Weighted clusters for the spin-1 Heisenberg model on a four-coordinated tetragonal net, J = (1, 1, 1)

Spins 1 sit on an infinite four-coordinated tetragonal net. Its 3D cell has eight sites (A1 to A8), and A8(1,0,1) is A8 shifted by (1,0,1) cells. Each cell's 16 bonds form three symmetry classes:
class 1, J₁ = 1: A1–A6, A2–A8(1,0,1), A3–A4, A5–A7(−1,0,−1) (making dimers)
class 2, J₂ = 1: A1–A2, A1–A7, A2–A3, A3–A7, A4–A5, A4–A8, A5–A6, A6–A8 (making squares)
class 3, J₃ = 1: A1–A4(0,0,1), A2–A5(0,−1,0), A3–A6(1,0,0), A7–A8(1,1,1) (making dimers)
H = Σ J Sᵢ·Sⱼ counts each bond once, with ħ = 1. Bound the ground-state energy per site, e.

Bounds are rounded outwards (lower ones down, upper ones up), and a tiny safety margin can shift even round values. Gaps and percentages come from the printed numbers.

Let c₁, c₂, c₃ be the means of ⟨S·S⟩ over each class. Then e = 0.5 c₁ + c₂ + 0.5 c₃. Adding angular momenta shows c₁ + 2c₂ + c₃ ≥ −5 on a four-arm star (A1, A2, A6, A7, A4(0,0,1)). Multiplying by 0.5 gives e ≥ −2.5000.

Any state bounds e from above. These repeat a unit along the given cell vectors, perhaps with commuting or disjoint gates on top, so that interval arithmetic can evaluate them on the infinite lattice.
optimized unit | repeated by | e ≤
eight unentangled spins | (1,0,0) (0,1,0) (0,0,1) | −2 + 10⁻⁶
eight spins with 16 commuting gates exp(−iθSᶻSᶻ), one a bond, in local axes | (1,0,0) (0,1,0) (0,0,1) | −2.2649
one 8-site cluster | (1,0,0) (0,1,0) (0,0,1) | −2.1866
one 8-site cluster joined by two 3-site and one 2-site gate | (1,0,0) (0,1,0) (0,0,1) | −2.2617

For Anderson's cluster bound, spread one cell's total couplings, 4 for c₁, 8 for c₂ and 4 for c₃, over the matching terms in a cluster, to make an operator W. Averaged over its symmetry copies, ⟨W⟩ = 8e in the ground state, so e ≥ λ/8 for its lowest eigenvalue λ. The weights can be tuned, and other terms added with weights that cancel over equivalent places, since neither changes that average. These are five of 34 clusters tried with tuned weights, each the best trade-off of bound and simplicity in its size range, except IV, picked as a weaker contrast:
I, A1 with its four neighbours: A1, A6, A4(0,0,1), A2, A7
II, A1 with its four neighbours and two further sites: A1, A6, A4(0,0,1), A2, A7, A3, A4
III, a class-1 bond with its six neighbours: A1, A6, A3(−1,0,0), A4(0,0,1), A2, A5, A7, A8
IV, a hexagon with two of its ten neighbours: A1, A2, A3, A4, A5, A6, A2(0,1,0), A5(0,−1,0)
V, a class-2 square with six of its eight neighbours: A1, A2, A3, A7, A4, A6, A5(1,0,1), A8(1,0,1), A6(1,0,0), A4(0,0,1)

The table has certified lower bounds on e, with the number of free weights in brackets. The gap is from a row's best bound to the best trial state's energy, relative to that energy's magnitude, 2.2649.
cluster | sites | bonds by class | equal weights | tuned weights | added pair terms | added four-site terms | gap | seconds
I | 5 | 1+2+1 | −2.5001 | none free | none free | none free | 10% | <0.1
II | 7 | 2+4+1 | −2.5714 | −2.4972 (2) | −2.4660 (12) | −2.4660 (22) | 8.9% | 0.8
III | 8 | 1+4+2 | −2.5001 | none free | −2.5001 (2) | none free | 10% | 0.3
IV | 8 | 2+4+2 | −2.7076 | none free | none free | none free | 20% | 0.1
V | 10 | 4+4+2 | −2.4948 | −2.4685 (1) | −2.4377 (12) | not run | 7.6% | 14
On V, tuned weights close 11% of the gap from −2.4948 and added pair terms 13%. The 7 sites of II beat the 8 of IV by 0.2416.

Number the sites of V from 1 to 10. Each row's terms share its weight evenly.
for | terms | equal weight | mean in a ground state of that W | tuned weight
c₁ | 1–6, 3–5 | 2 | −1.072 | 3.4
c₁ | 2–8, 4–7 | 2 | −1.383 | 0.6
c₂ | 1–2, 1–4, 2–3, 3–4 | 8 | −1.187 | 8
c₃ | 1–10, 3–9 | 4 | −1.389 | 4
Equal weights let c₁ be −1.383 on 2–8 but −1.072 on the equivalent 1–6. Tuning gives these two terms the weights 0.30 and 1.7, and both means become −1.221 in a mixture of the tuned W's lowest states. For total Sᶻ = 0, 1, 2, 3, 4, W's lowest levels are −19.7476, −19.7476, −19.7476, −19.5567, −19.2955, and no other sector goes below the least of them. With these rounded weights, interval Cholesky factorization proves W ≥ −19.7476, so e ≥ −2.4685.

That optimum still tells apart operators that the lattice makes equivalent. Added terms equalize the set below, the best of up to four tried, using three of the eleven further free weights.
added terms | mean beforehand | weight
S·S on 1–3 | 0.835 | −2.9
S·S on 2–4 | 0.989 | 2.09
S·S on 5–6 | 0.929 | 0.81
S·S on 7–8 | 0.989 | 0
The four earlier weights are now 3.99, 0.01, 8, 4. With this rounding, W ≥ −19.5139, so e ≥ −2.4393, a gain of 0.0292. The table's −2.4377 comes from a separate certificate, with all twelve free weights tuned to seven decimals.

The best lower bound is the table's entry for V with added pair terms, whose certificate isn't printed. So −2.4377 ≤ e ≤ −2.2649, which is 0.2649 to 0.4377 below the unentangled state's −2. Quantum Monte Carlo on 1728 sites at temperature 1/20 gives an uncertified −2.3086 ± 0.0004, 75% of the way from the lower bound to the upper.
uncertified mean | optimum of cluster V | best trial state | difference × coefficient in e
c₁ | −1.2245 | −1.1325 | 0.0460
c₂ | −1.2173 | −1.1325 | 0.0848
c₃ | −1.2163 | −1.1325 | 0.0419
The last column adds up to 0.1727, which differs from cluster V's gap of 0.1728 owing to rounding.

Retuning cluster II, without added terms, at other values of J₃ gives these bounds, beside its uncertified means:
J₃ | e ≥ | c₁ | c₂ | c₃
0.25 | −2.0714 | −1.36 | −1.28 | −0.93
0.5 | −2.1985 | −1.33 | −1.26 | −1.09
0.75 | −2.3420 | −1.29 | −1.25 | −1.20
1.25 | −2.6612 | −1.22 | −1.21 | −1.34
1.5 | −2.8323 | −1.19 | −1.19 | −1.40
2 | −3.1954 | −1.13 | −1.13 | −1.50
Used as a trial state at another J₃, the original ground state has energy e + (0.5 c₃)(J₃ − 1), which can't be below that row's bound. Since e ≤ −2.2649, J₃ = 2 gives c₃ ≥ (−3.1954 + 2.2649)/0.5 ≥ −1.861 and J₃ = 0.25 gives c₃ ≤ (−2.0714 + 2.2649)/(−0.375) ≤ −0.516.